Three-index inequalities that P, Q and G leave violated

Example 1: the radical BO₂ (SMILES [O]B=O), in def2-SVP

The radical BO₂ (SMILES [O]B=O, with its heavy atoms numbered from the left). Its nuclei are fixed at these points, in Å:
O1 0 0 1.24
B 0 0 0
O3 0 0 −1.24
We keep 15 electrons in 39 localized ROHF/def2-SVP orbitals of the doublet, and freeze 6 core electrons. Filled in Hartree–Fock: 1 = sp(O1), 2 = px(O1), 3 = σ(O1–B), 4 = πy(O1–B–O3), 5 = σ(B–O3), 6 = sp(O3), 7 = px(O3). Half filled: 8 = py(O1) − py(O3). Empty: 9 = πy*(O1–B–O3), 10 = σ*(O1–B–O3), 11 = σ*′(O1–B–O3), 12 = px(B). Outer (empty, and beyond the valence shells): 13–21 = s, px, py, pz, dxy, dyz, dz², dxz, dx²−y² on O1; 22–30 = s, px, py, pz, dxy, dyz, dz², dxz, dx²−y² on B; 31–39 = s, px, py, pz, dxy, dyz, dz², dxz, dx²−y² on O3.

H is the Hamiltonian in these orbitals, defined by its integrals rounded to doubles, and E₀ is its lowest doublet energy, in this finite basis and not the continuum. Energies are in millihartree, measured from the Hartree–Fock energy, rounded to −174.25850 hartree. Hartree–Fock means the solution that our iterations reach, which need not be the lowest. Bounds are proved, rounding errors included, and other numbers are only computed. The bounds are rounded outwards, and the windows between them come from the printed numbers. A solve can stop short of its optimum, usually by under 0.1 millihartree, so two solves of the same program can differ slightly.

A lower bound L comes from a semidefinite program that writes H − L as a sum of squares, plus terms that vanish at this electron number and spin. The P, Q and G conditions supply the squares O†O in which O is a sum of terms a_p a_q (P), of terms a†_p a†_q (Q), or of terms a†_p a_q and a constant (G). The T2′ condition supplies (C + u)†(C + u) + (C + v)(C + v)†, whose three-body parts cancel. Here C is a sum of cubic terms a†_p a_q a_r, and u and v are sums of single annihilators. The T1 condition supplies C†C + CC† with C a sum of terms a_p a_q a_r. We take the state with S_z = S, and call cubic terms doublet or quartet as they change S_z by ½ or 3/2. The quartet part of T2′ has no u or v, so it is plain T2. The dual program minimizes the energy over one- and two-electron density matrices that give the vanishing terms a zero mean and no allowed square a negative one. No real state need have these relaxed density matrices. A square's mean is a quadratic form in its coefficients, so each condition says that this form's matrix has no negative eigenvalue. To write it, we normal-order the terms with respect to Hartree–Fock, and count distinct products of spin-orbital operators as orthonormal.

An upper bound comes from a trial state, for which we try two or more choices of orbitals and starting point, suggested by a rough solve with the whole T2′ doublet, and keep the most promising. Apart from the bound, we compute the state's second-order perturbation correction, from a random sample of its terms if there are too many to sum.

A selected-CI trial state of about 500,000 determinants in natural orbitals gives E₀ ≤ −452.0, and second-order perturbation theory would lower its energy by 15.9. P, Q and G give E₀ ≥ −601.2, so the window between the bounds is 149.2 wide.

We show by hand that no state has the relaxed density matrices of P, Q and G. Any C that is cubic in creators and annihilators has {C†, C} = C†C + CC† ≥ 0, and this anticommutator is at most a two-electron operator. To find short C that violate it, we take the terms that weigh most in the lowest eigenvectors of the T1 and T2 matrices, up to 900 for each spin and symmetry, and run a beam search over sums of up to four of them. Here are a few, picked for both violation and variety, with their coefficients rounded to integers. Spin orbitals are written as an orbital's number and a spin, n is a†a, and means are in thousandths. Everything is real, so ⟨{B†, A}⟩ = ⟨{A†, B}⟩.

Inequality 1 is of type T1, on 2 = px(O1), 7 = px(O3) and 12 = px(B).
Let C = a12↓ a7↓ a2↓.
{C†, C} = 1 − n2↓ − n7↓ − n12↓ + n2↓ n7↓ + n2↓ n12↓ + n7↓ n12↓
operator | trial state | relaxed
n2↓ | 976.3 | 721.6
n7↓ | 976.3 | 721.6
n12↓ | 29.4 | 44.0
n2↓ n7↓ | 953.1 | 458.7
n2↓ n12↓ | 15.7 | 3.9
n7↓ n12↓ | 15.7 | 3.9
At the relaxed density matrices:
⟨{C†, C}⟩ = 1000 − 721.6 − 721.6 − 44.0 + 458.7 + 3.9 + 3.9 = −20.7
That is negative, where the trial state gives 2.5. Imposing T1 on this triple of orbitals, with every choice of spins, raises the lower bound by 0.35.

Inequality 2 is of type T1, on 4 = πy(O1–B–O3), 8 = py(O1) − py(O3) and 9 = πy*(O1–B–O3).
Let A = a8↓ a4↓ a9↑ and B = a9↓ a4↓ a8↑.
{A†, A} = 1 − n9↑ − n4↓ − n8↓ + n4↓ n9↑ + n8↓ n9↑ + n4↓ n8↓
{B†, B} = 1 − n8↑ − n4↓ − n9↓ + n4↓ n8↑ + n8↑ n9↓ + n4↓ n9↓
{A†, B} = a†9↑ a†8↓ a9↓ a8↑
operator | trial state | relaxed
n9↑ | 40.9 | 46.4
n4↓ | 929.8 | 930.9
n8↓ | 51.2 | 525.0
n4↓ n9↑ | 15.0 | 17.0
n8↓ n9↑ | 19.5 | 23.4
n4↓ n8↓ | 5.5 | 459.8
a†9↑ a†8↓ a9↓ a8↑ | 9.0 | 14.0
n8↑ | 966.8 | 958.2
n9↓ | 18.6 | 31.0
n4↓ n8↑ | 917.4 | 910.8
n8↑ n9↓ | 17.2 | 19.8
n4↓ n9↓ | 2.8 | 3.7
At the relaxed density matrices:
⟨{A†, A}⟩ = 1000 − 46.4 − 930.9 − 525.0 + 17.0 + 23.4 + 459.8 = −2.1
⟨{B†, B}⟩ = 1000 − 958.2 − 930.9 − 31.0 + 910.8 + 19.8 + 3.7 = 14.2
⟨{A†, B}⟩ = 14.0
Take C = 2A − B. Then ⟨{C†, C}⟩ = −4·2.1 + 14.2 − 4·14.0 = −50.2.
That is negative, where the trial state gives 58.6. Imposing T1 on these triples of orbitals, with every choice of spins, raises the lower bound by 0.35.

Inequality 3 is of type T1, on 4 = πy(O1–B–O3), 8 = py(O1) − py(O3), 9 = πy*(O1–B–O3) and 15 = outer py(O1).
Let A = a9↓ a8↓ a4↓ and B = a15↓ a8↓ a4↓.
{A†, A} = 1 − n4↓ − n8↓ − n9↓ + n4↓ n8↓ + n4↓ n9↓ + n8↓ n9↓
{B†, B} = 1 − n4↓ − n8↓ − n15↓ + n4↓ n8↓ + n4↓ n15↓ + n8↓ n15↓
{A†, B} = −a†9↓ a15↓ + n4↓ a†9↓ a15↓ + n8↓ a†9↓ a15↓
operator | trial state | relaxed
n4↓ | 929.79 | 930.86
n8↓ | 51.22 | 525.01
n9↓ | 18.62 | 31.01
n4↓ n8↓ | 5.51 | 459.83
n4↓ n9↓ | 2.80 | 3.68
n8↓ n9↓ | 0.29 | 2.72
a†9↓ a15↓ | −0.94 | −3.20
n4↓ a†9↓ a15↓ | −0.29 | −0.45
n8↓ a†9↓ a15↓ | 0.00 | −0.38
n15↓ | 1.84 | 4.46
n4↓ n15↓ | 0.39 | 0.72
n8↓ n15↓ | 0.02 | 0.66
At the relaxed density matrices:
⟨{A†, A}⟩ = 1000 − 930.86 − 525.01 − 31.01 + 459.83 + 3.68 + 2.72 = −20.65
⟨{B†, B}⟩ = 1000 − 930.86 − 525.01 − 4.46 + 459.83 + 0.72 + 0.66 = 0.88
⟨{A†, B}⟩ = 3.20 − 0.45 − 0.38 = 2.37
Take C = 5A − B. Then ⟨{C†, C}⟩ = −25·20.65 + 0.88 − 10·2.37 = −539.07.
That is negative, where the trial state gives 240.82. Imposing T1 on these triples of orbitals, with every choice of spins, raises the lower bound by 0.36.

Inequality 4 is of type T2, on 2 = px(O1), 4 = πy(O1–B–O3), 7 = px(O3), 8 = py(O1) − py(O3), 9 = πy*(O1–B–O3) and 12 = px(B).
Let A = a†12↑ a9↓ a8↓, B = a†2↑ a8↓ a4↓ and D = a†7↑ a8↓ a4↓.
{A†, A} = n12↑ − n8↓ n12↑ − n9↓ n12↑ + n8↓ n9↓
{B†, B} = n2↑ − n2↑ n4↓ − n2↑ n8↓ + n4↓ n8↓
{D†, D} = n7↑ − n4↓ n7↑ − n7↑ n8↓ + n4↓ n8↓
{A†, B} = a†2↑ a†9↓ a4↓ a12↑
{A†, D} = a†7↑ a†9↓ a4↓ a12↑
{B†, D} = a†7↑ a2↑ − n4↓ a†7↑ a2↑ − n8↓ a†7↑ a2↑
operator | trial state | relaxed
n12↑ | 29.4 | 44.1
n8↓ n12↑ | 11.7 | 32.4
n9↓ n12↑ | 2.3 | 10.5
n8↓ n9↓ | 0.3 | 2.7
a†2↑ a†9↓ a4↓ a12↑ | −5.8 | −9.1
a†7↑ a†9↓ a4↓ a12↑ | −5.8 | −9.1
n2↑ | 976.9 | 963.5
n2↑ n4↓ | 914.9 | 910.8
n2↑ n8↓ | 44.7 | 507.6
n4↓ n8↓ | 5.5 | 459.8
a†7↑ a2↑ | 3.9 | 5.3
n4↓ a†7↑ a2↑ | −0.5 | 4.8
n8↓ a†7↑ a2↑ | 5.2 | 7.7
n7↑ | 976.9 | 963.5
n4↓ n7↑ | 914.9 | 910.8
n7↑ n8↓ | 44.7 | 507.6
At the relaxed density matrices:
⟨{A†, A}⟩ = 44.1 − 32.4 − 10.5 + 2.7 = 3.9
⟨{B†, B}⟩ = 963.5 − 910.8 − 507.6 + 459.8 = 4.9
⟨{D†, D}⟩ = 963.5 − 910.8 − 507.6 + 459.8 = 4.9
⟨{A†, B}⟩ = −9.1
⟨{A†, D}⟩ = −9.1
⟨{B†, D}⟩ = 5.3 − 4.8 − 7.7 = −7.2
Take C = A + B + D. Then ⟨{C†, C}⟩ = 3.9 + 4.9 + 4.9 − 2·9.1 − 2·9.1 − 2·7.2 = −37.1.
That is negative, where the trial state gives 36.5. Imposing T2′ on these triples of orbitals, with every choice of spins and any u and v, raises the lower bound by 0.14.

Inequality 5 is of type T2, on 2 = px(O1), 4 = πy(O1–B–O3), 8 = py(O1) − py(O3), 9 = πy*(O1–B–O3) and 12 = px(B).
Let A = a†12↓ a9↓ a8↓, B = a†2↓ a9↓ a4↓ and D = a†2↓ a8↓ a4↓.
{A†, A} = n12↓ + n8↓ n9↓ − n8↓ n12↓ − n9↓ n12↓
{B†, B} = n2↓ − n2↓ n4↓ − n2↓ n9↓ + n4↓ n9↓
{D†, D} = n2↓ − n2↓ n4↓ − n2↓ n8↓ + n4↓ n8↓
{A†, B} = a†2↓ a†8↓ a12↓ a4↓
{A†, D} = −a†2↓ a†9↓ a12↓ a4↓
{B†, D} = −n2↓ a†9↓ a8↓ + n4↓ a†9↓ a8↓
operator | trial state | relaxed
n12↓ | 29.42 | 44.04
n8↓ n9↓ | 0.29 | 2.72
n8↓ n12↓ | 8.90 | 35.10
n9↓ n12↓ | 1.09 | 8.32
a†2↓ a†8↓ a12↓ a4↓ | 9.44 | 12.57
a†2↓ a†9↓ a12↓ a4↓ | 8.08 | 10.89
n2↓ | 976.32 | 721.62
n2↓ n4↓ | 912.27 | 679.59
n2↓ n9↓ | 17.58 | 19.88
n4↓ n9↓ | 2.80 | 3.68
n2↓ a†9↓ a8↓ | −1.55 | −20.52
n4↓ a†9↓ a8↓ | 0.00 | 0.00
n2↓ n8↓ | 45.67 | 279.97
n4↓ n8↓ | 5.51 | 459.83
At the relaxed density matrices:
⟨{A†, A}⟩ = 44.04 + 2.72 − 35.10 − 8.32 = 3.34
⟨{B†, B}⟩ = 721.62 − 679.59 − 19.88 + 3.68 = 25.83
⟨{D†, D}⟩ = 721.62 − 679.59 − 279.97 + 459.83 = 221.89
⟨{A†, B}⟩ = 12.57
⟨{A†, D}⟩ = −10.89
⟨{B†, D}⟩ = 20.52 + 0.00 = 20.52
Take C = 8A − 4B + D. Then ⟨{C†, C}⟩ = 64·3.34 + 16·25.83 + 221.89 − 64·12.57 − 16·10.89 − 8·20.52 = −293.95.
That is negative, where the trial state gives 1328.45. Imposing T2′ on these triples of orbitals, with every choice of spins and any u and v, raises the lower bound by 0.05.

Inequality 6 is of type T1, on 2 = px(O1), 7 = px(O3) and 12 = px(B).
Let A = a7↓ a2↓ a12↑, B = a12↓ a7↓ a2↑, D = a12↓ a2↓ a7↑ and F = a12↓ a2↓ a12↑.
{A†, A} = 1 − n12↑ − n2↓ − n7↓ + n2↓ n12↑ + n7↓ n12↑ + n2↓ n7↓
{B†, B} = 1 − n2↑ − n7↓ − n12↓ + n2↑ n7↓ + n2↑ n12↓ + n7↓ n12↓
{D†, D} = 1 − n7↑ − n2↓ − n12↓ + n2↓ n7↑ + n7↑ n12↓ + n2↓ n12↓
{F†, F} = 1 − n12↑ − n2↓ − n12↓ + n2↓ n12↑ + n12↑ n12↓ + n2↓ n12↓
{A†, B} = −a†12↑ a†2↓ a12↓ a2↑
{A†, D} = a†12↑ a†7↓ a12↓ a7↑
{A†, F} = −a†7↓ a12↓ + n12↑ a†7↓ a12↓ + n2↓ a†7↓ a12↓
{B†, D} = a†2↑ a†7↓ a2↓ a7↑
{B†, F} = a†2↑ a†7↓ a2↓ a12↑
{D†, F} = −a†7↑ a12↑ + n2↓ a†7↑ a12↑ + n12↓ a†7↑ a12↑
operator | trial state | relaxed
n12↑ | 29.37 | 44.08
n2↓ | 976.32 | 721.62
n7↓ | 976.33 | 721.62
n2↓ n12↑ | 24.99 | 21.37
n7↓ n12↑ | 24.99 | 21.37
n2↓ n7↓ | 953.05 | 458.69
a†12↑ a†2↓ a12↓ a2↑ | 9.30 | 15.24
a†12↑ a†7↓ a12↓ a7↑ | 9.30 | 15.23
a†7↓ a12↓ | 40.80 | 77.70
n12↑ a†7↓ a12↓ | −1.90 | −3.71
n2↓ a†7↓ a12↓ | 40.33 | 21.22
n2↑ | 976.94 | 963.51
n12↓ | 29.42 | 44.04
n2↑ n7↓ | 953.90 | 702.83
n2↑ n12↓ | 25.31 | 31.42
n7↓ n12↓ | 15.72 | 3.94
a†2↑ a†7↓ a2↓ a7↑ | 0.25 | −1.57
a†2↑ a†7↓ a2↓ a12↑ | −0.26 | 25.41
n7↑ | 976.94 | 963.51
n2↓ n7↑ | 953.90 | 702.84
n7↑ n12↓ | 25.31 | 31.42
n2↓ n12↓ | 15.72 | 3.94
a†7↑ a12↑ | 25.90 | 23.76
n2↓ a†7↑ a12↑ | 25.53 | 6.07
n12↓ a†7↑ a12↑ | −2.77 | −7.82
n12↑ n12↓ | 5.73 | 13.92
At the relaxed density matrices:
⟨{A†, A}⟩ = 1000 − 44.08 − 721.62 − 721.62 + 21.37 + 21.37 + 458.69 = 14.11
⟨{B†, B}⟩ = 1000 − 963.51 − 721.62 − 44.04 + 702.83 + 31.42 + 3.94 = 9.02
⟨{D†, D}⟩ = 1000 − 963.51 − 721.62 − 44.04 + 702.84 + 31.42 + 3.94 = 9.03
⟨{F†, F}⟩ = 1000 − 44.08 − 721.62 − 44.04 + 21.37 + 13.92 + 3.94 = 229.49
⟨{A†, B}⟩ = −15.24
⟨{A†, D}⟩ = 15.23
⟨{A†, F}⟩ = −77.70 − 3.71 + 21.22 = −60.19
⟨{B†, D}⟩ = −1.57
⟨{B†, F}⟩ = 25.41
⟨{D†, F}⟩ = −23.76 + 6.07 − 7.82 = −25.51
Take C = 5A + 3B − 3D + F. Then ⟨{C†, C}⟩ = 25·14.11 + 9·9.02 + 9·9.03 + 229.49 − 30·15.24 − 30·15.23 − 10·60.19 + 18·1.57 + 6·25.41 + 6·25.51 = −437.53.
That is negative, where the trial state gives 188.07. Imposing T1 on these triples of orbitals, with every choice of spins, raises the lower bound by 0.36.

Now we try longer operators. For each condition below we find the lowest eigenvector of its whole matrix at the relaxed density matrices of P, Q and G. We rank its cubic terms by their squared coefficient times their diagonal element's height above that eigenvalue. We take the highest, with every choice of spins on the same orbitals, and impose the condition on those alone, with any u and v for T2′. The eigenvalues are those of that smaller matrix, in thousandths. A negative eigenvalue is a violation, and any above −0.05 is shown as 0.

T2 quartet:
cubic terms | lowest eigenvalue | fifth | E₀ ≥ | gain
20 | −9.1 | 0 | −601.1 | 0.1
60 | −16.0 | −6.7 | −600.7 | 0.5
200 | −17.5 | −9.9 | −600.4 | 0.8
600 | −18.2 | −12.6 | −600.1 | 1.1
2000 | −18.5 | −13.3 | −598.7 | 2.5
6000 | −18.6 | −13.9 | −592.7 | 8.5
57798 (all) | −18.6 | −15.6 | −573.7 | 27.5

T2′ doublet:
cubic terms | lowest eigenvalue | fifth | E₀ ≥ | gain
56 | −2.2 | 0 | −601.2 | 0.0
134 | −20.0 | −0.1 | −600.7 | 0.5
408 | −35.4 | −5.2 | −599.3 | 1.9
1114 | −42.8 | −10.5 | −597.7 | 3.5
3454 | −48.5 | −12.8 | −593.7 | 7.5
9600 | −50.8 | −16.4 | −572.6 | 28.6
176436 (all) | −51.4 | −31.6 | −475.5 | 125.7

Example 2: BeO⁻ at 3.00 Å (doublet), in 6-31G

The definitions and methods carry over from above, with every symbol now referring to this example.

BeO⁻, with its nuclei 3.00 Å apart along z. We keep 9 electrons in 16 localized ROHF/6-31G orbitals of the doublet, and freeze 4 core electrons. Filled in Hartree–Fock: 1 = s(Be), 2 = s(O), 3 = px(O), 4 = py(O). Half filled: 5 = pz(O). Empty: 6 = px(Be), 7 = py(Be), 8 = pz(Be). Outer (empty, and beyond the valence shells): 9–12 = s, px, py, pz on Be; 13–16 = s, px, py, pz on O.

Energies are in millihartree, measured from the Hartree–Fock energy, rounded to −89.30367 hartree.

A selected-CI trial state of about 100,000 determinants in localized orbitals gives E₀ ≤ −157.7, and second-order perturbation theory would lower its energy by 0.02. P, Q and G give E₀ ≥ −201.0, so the window between the bounds is 43.3 wide.

Inequality 1 is of type T1, on 3 = px(O), 4 = py(O) and 5 = pz(O).
Let C = a5↓ a4↓ a3↓.
{C†, C} = 1 − n3↓ − n4↓ − n5↓ + n3↓ n4↓ + n3↓ n5↓ + n4↓ n5↓
operator | trial state | relaxed
n3↓ | 983.6 | 549.1
n4↓ | 10.1 | 549.1
n5↓ | 934.9 | 747.4
n3↓ n4↓ | 8.6 | 140.7
n3↓ n5↓ | 921.0 | 344.7
n4↓ n5↓ | 2.8 | 344.7
At the relaxed density matrices:
⟨{C†, C}⟩ = 1000 − 549.1 − 549.1 − 747.4 + 140.7 + 344.7 + 344.7 = −15.5
That is negative, where the trial state gives 3.8. Imposing T1 on this triple of orbitals, with every choice of spins, raises the lower bound by 0.18.

Inequality 2 is of type T2, on 3 = px(O) and 6 = px(Be).
Let C = a†6↑ a6↓ a3↓.
{C†, C} = n6↑ − n3↓ n6↑ − n6↑ n6↓ + n3↓ n6↓
operator | trial state | relaxed
n6↑ | 36.2 | 74.1
n3↓ n6↑ | 34.4 | 35.8
n6↑ n6↓ | 33.3 | 46.2
n3↓ n6↓ | 33.0 | 1.0
At the relaxed density matrices:
⟨{C†, C}⟩ = 74.1 − 35.8 − 46.2 + 1.0 = −6.9
That is negative, where the trial state gives 1.5. Imposing T2′ on this triple of orbitals, with every choice of spins and any u and v, raises the lower bound by less than 0.01.

Inequality 3 is of type T2, on 5 = pz(O), 6 = px(Be) and 8 = pz(Be).
Let A = a†6↓ a8↓ a5↓ and B = a†8↑ a6↑ a5↓.
{A†, A} = n6↓ − n5↓ n6↓ + n5↓ n8↓ − n6↓ n8↓
{B†, B} = n8↑ − n6↑ n8↑ + n5↓ n6↑ − n5↓ n8↑
{A†, B} = a†8↑ a†8↓ a6↓ a6↑
operator | trial state | relaxed
n6↓ | 37.5 | 78.3
n5↓ n6↓ | 34.3 | 60.1
n5↓ n8↓ | 14.2 | 2.2
n6↓ n8↓ | 2.4 | 7.0
a†8↑ a†8↓ a6↓ a6↑ | 20.3 | 37.2
n8↑ | 41.8 | 69.6
n6↑ n8↑ | 1.4 | 14.9
n5↓ n6↑ | 33.0 | 53.5
n5↓ n8↑ | 28.4 | 33.7
At the relaxed density matrices:
⟨{A†, A}⟩ = 78.3 − 60.1 + 2.2 − 7.0 = 13.4
⟨{B†, B}⟩ = 69.6 − 14.9 + 53.5 − 33.7 = 74.5
⟨{A†, B}⟩ = 37.2
Take C = 2A − B. Then ⟨{C†, C}⟩ = 4·13.4 + 74.5 − 4·37.2 = −20.7.
That is negative, where the trial state gives 23.8. Imposing T2′ on these triples of orbitals, with every choice of spins and any u and v, raises the lower bound by less than 0.01.

Inequality 4 is of type T2, on 3 = px(O), 4 = py(O), 5 = pz(O) and 8 = pz(Be).
Let A = a†8↑ a8↓ a5↓, B = a†3↑ a8↓ a3↓ and D = a†4↑ a8↓ a4↓.
{A†, A} = n8↑ − n5↓ n8↑ − n8↑ n8↓ + n5↓ n8↓
{B†, B} = n3↑ − n3↑ n3↓ − n3↑ n8↓ + n3↓ n8↓
{D†, D} = n4↑ − n4↑ n4↓ − n4↑ n8↓ + n4↓ n8↓
{A†, B} = −a†3↑ a†5↓ a3↓ a8↑
{A†, D} = −a†4↑ a†5↓ a4↓ a8↑
{B†, D} = −a†4↑ a†3↓ a4↓ a3↑
operator | trial state | relaxed
n8↑ | 41.79 | 69.62
n5↓ n8↑ | 28.41 | 33.66
n8↑ n8↓ | 18.21 | 44.73
n5↓ n8↓ | 14.22 | 2.24
a†3↑ a†5↓ a3↓ a8↑ | −0.02 | −45.92
a†4↑ a†5↓ a4↓ a8↑ | −74.55 | −45.91
n3↑ | 987.76 | 955.91
n3↑ n3↓ | 975.74 | 511.95
n3↑ n8↓ | 58.22 | 90.96
n3↓ n8↓ | 58.43 | 62.93
a†4↑ a†3↓ a4↓ a3↑ | −0.19 | −9.63
n4↑ | 979.02 | 955.91
n4↑ n4↓ | 1.02 | 511.96
n4↑ n8↓ | 58.06 | 90.96
n4↓ n8↓ | 0.24 | 62.92
At the relaxed density matrices:
⟨{A†, A}⟩ = 69.62 − 33.66 − 44.73 + 2.24 = −6.53
⟨{B†, B}⟩ = 955.91 − 511.95 − 90.96 + 62.93 = 415.93
⟨{D†, D}⟩ = 955.91 − 511.96 − 90.96 + 62.92 = 415.91
⟨{A†, B}⟩ = 45.92
⟨{A†, D}⟩ = 45.91
⟨{B†, D}⟩ = 9.63
Take C = 8A − B − D. Then ⟨{C†, C}⟩ = −64·6.53 + 415.93 + 415.91 − 16·45.92 − 16·45.91 + 2·9.63 = −1036.10.
That is negative, where the trial state gives 340.63. Imposing T2′ on these triples of orbitals, with every choice of spins and any u and v, raises the lower bound by 0.11.

Inequality 5 is of type T2, on 3 = px(O), 4 = py(O), 6 = px(Be) and 7 = py(Be).
Let A = a†6↓ a7↓ a4↓, B = a†7↑ a6↑ a4↓ and D = a†3↓ a7↓ a4↓.
{A†, A} = n6↓ − n4↓ n6↓ + n4↓ n7↓ − n6↓ n7↓
{B†, B} = n7↑ − n6↑ n7↑ + n4↓ n6↑ − n4↓ n7↑
{D†, D} = n3↓ − n3↓ n4↓ − n3↓ n7↓ + n4↓ n7↓
{A†, B} = a†7↑ a†7↓ a6↓ a6↑
{A†, D} = a†3↓ a6↓ − n4↓ a†3↓ a6↓ − n7↓ a†3↓ a6↓
{B†, D} = a†6↑ a†3↓ a7↓ a7↑
operator | trial state | relaxed
n6↓ | 37.50 | 78.32
n4↓ n6↓ | 0.31 | 53.46
n4↓ n7↓ | 0.40 | 1.02
n6↓ n7↓ | 0.16 | 6.21
a†7↑ a†7↓ a6↓ a6↑ | 33.73 | 44.57
a†3↓ a6↓ | 33.47 | 71.88
n4↓ a†3↓ a6↓ | −0.27 | 22.49
n7↓ a†3↓ a6↓ | 1.32 | −10.35
n7↑ | 36.74 | 74.07
n6↑ n7↑ | 0.18 | 1.68
n4↓ n6↑ | 1.35 | 50.43
n4↓ n7↑ | 0.89 | 35.83
a†6↑ a†3↓ a7↓ a7↑ | −1.25 | −1.31
n3↓ | 983.63 | 549.07
n3↓ n4↓ | 8.55 | 140.66
n3↓ n7↓ | 34.19 | 53.47
At the relaxed density matrices:
⟨{A†, A}⟩ = 78.32 − 53.46 + 1.02 − 6.21 = 19.67
⟨{B†, B}⟩ = 74.07 − 1.68 + 50.43 − 35.83 = 86.99
⟨{D†, D}⟩ = 549.07 − 140.66 − 53.47 + 1.02 = 355.96
⟨{A†, B}⟩ = 44.57
⟨{A†, D}⟩ = 71.88 − 22.49 + 10.35 = 59.74
⟨{B†, D}⟩ = −1.31
Take C = 5A − 2B − D. Then ⟨{C†, C}⟩ = 25·19.67 + 4·86.99 + 355.96 − 20·44.57 − 10·59.74 − 4·1.31 = −298.37.
That is negative, where the trial state gives 1021.32. Imposing T2′ on these triples of orbitals, with every choice of spins and any u and v, raises the lower bound by 0.01.

Inequality 6 is of type T1, on 2 = s(O), 4 = py(O), 7 = py(Be) and 15 = outer py(O).
Let A = a15↑ a4↑ a4↓, B = a7↑ a4↑ a4↓, D = a15↑ a4↑ a7↓ and F = a4↑ a2↑ a2↓.
{A†, A} = 1 − n4↑ − n15↑ − n4↓ + n4↑ n15↑ + n4↑ n4↓ + n4↓ n15↑
{B†, B} = 1 − n4↑ − n7↑ − n4↓ + n4↑ n7↑ + n4↑ n4↓ + n4↓ n7↑
{D†, D} = 1 − n4↑ − n15↑ − n7↓ + n4↑ n15↑ + n4↑ n7↓ + n7↓ n15↑
{F†, F} = 1 − n2↑ − n4↑ − n2↓ + n2↑ n4↑ + n2↑ n2↓ + n2↓ n4↑
{A†, B} = −a†15↑ a7↑ + n4↑ a†15↑ a7↑ + n4↓ a†15↑ a7↑
{A†, D} = −a†4↓ a7↓ + n4↑ a†4↓ a7↓ + n15↑ a†4↓ a7↓
{A†, F} = −a†15↑ a†4↓ a2↓ a2↑
{B†, D} = a†7↑ a†4↓ a7↓ a15↑
{B†, F} = −a†7↑ a†4↓ a2↓ a2↑
{D†, F} = −a†15↑ a†7↓ a2↓ a2↑
operator | trial state | relaxed
n4↑ | 979.02 | 955.91
n15↑ | 9.81 | 12.46
n4↓ | 10.13 | 549.07
n4↑ n15↑ | 0.59 | 0.38
n4↑ n4↓ | 1.02 | 511.96
n4↓ n15↑ | 0.36 | 4.55
a†15↑ a7↑ | 2.59 | 5.05
n4↑ a†15↑ a7↑ | −0.33 | −0.31
n4↓ a†15↑ a7↑ | 0.14 | 0.15
a†4↓ a7↓ | 2.83 | 71.88
n4↑ a†4↓ a7↓ | 3.50 | 78.33
n15↑ a†4↓ a7↓ | 0.00 | 0.61
a†15↑ a†4↓ a2↓ a2↑ | 16.89 | 23.46
n7↑ | 36.74 | 74.07
n4↑ n7↑ | 34.50 | 48.32
n4↓ n7↑ | 0.89 | 35.83
a†7↑ a†4↓ a7↓ a15↑ | −0.06 | −2.25
a†7↑ a†4↓ a2↓ a2↑ | 4.66 | 6.27
n7↓ | 34.78 | 78.32
n4↑ n7↓ | 34.02 | 74.16
n7↓ n15↑ | 0.37 | 1.76
a†15↑ a†7↓ a2↓ a2↑ | −1.84 | −6.34
n2↑ | 994.02 | 990.36
n2↓ | 992.24 | 990.51
n2↑ n4↑ | 973.49 | 950.16
n2↑ n2↓ | 987.87 | 988.85
n2↓ n4↑ | 973.34 | 951.64
At the relaxed density matrices:
⟨{A†, A}⟩ = 1000 − 955.91 − 12.46 − 549.07 + 0.38 + 511.96 + 4.55 = −0.55
⟨{B†, B}⟩ = 1000 − 955.91 − 74.07 − 549.07 + 48.32 + 511.96 + 35.83 = 17.06
⟨{D†, D}⟩ = 1000 − 955.91 − 12.46 − 78.32 + 0.38 + 74.16 + 1.76 = 29.61
⟨{F†, F}⟩ = 1000 − 990.36 − 955.91 − 990.51 + 950.16 + 988.85 + 951.64 = 953.87
⟨{A†, B}⟩ = −5.05 − 0.31 + 0.15 = −5.21
⟨{A†, D}⟩ = −71.88 + 78.33 + 0.61 = 7.06
⟨{A†, F}⟩ = −23.46
⟨{B†, D}⟩ = −2.25
⟨{B†, F}⟩ = −6.27
⟨{D†, F}⟩ = 6.34
Take C = 20A + 5B − 4D + F. Then ⟨{C†, C}⟩ = −400·0.55 + 25·17.06 + 16·29.61 + 953.87 − 200·5.21 − 160·7.06 − 40·23.46 + 40·2.25 − 10·6.27 − 8·6.34 = −1499.29.
That is negative, where the trial state gives 1220.62. Imposing T1 on these triples of orbitals, with every choice of spins, raises the lower bound by 0.08.

Now we try longer operators.

T1 quartet:
cubic terms | lowest eigenvalue | fifth | E₀ ≥ | gain
20 | −32.8 | 0 | −200.3 | 0.7
60 | −35.4 | 0 | −200.2 | 0.8
1120 (all) | −35.7 | −2.1 | −200.0 | 1.0

T2′ doublet:
cubic terms | lowest eigenvalue | fifth | E₀ ≥ | gain
38 | −44.9 | 0 | −199.6 | 1.4
120 | −67.7 | −10.9 | −197.2 | 3.8
392 | −77.5 | −21.3 | −194.1 | 6.9
1084 | −81.7 | −40.8 | −188.3 | 12.7
12032 (all) | −82.6 | −45.0 | −165.1 | 35.9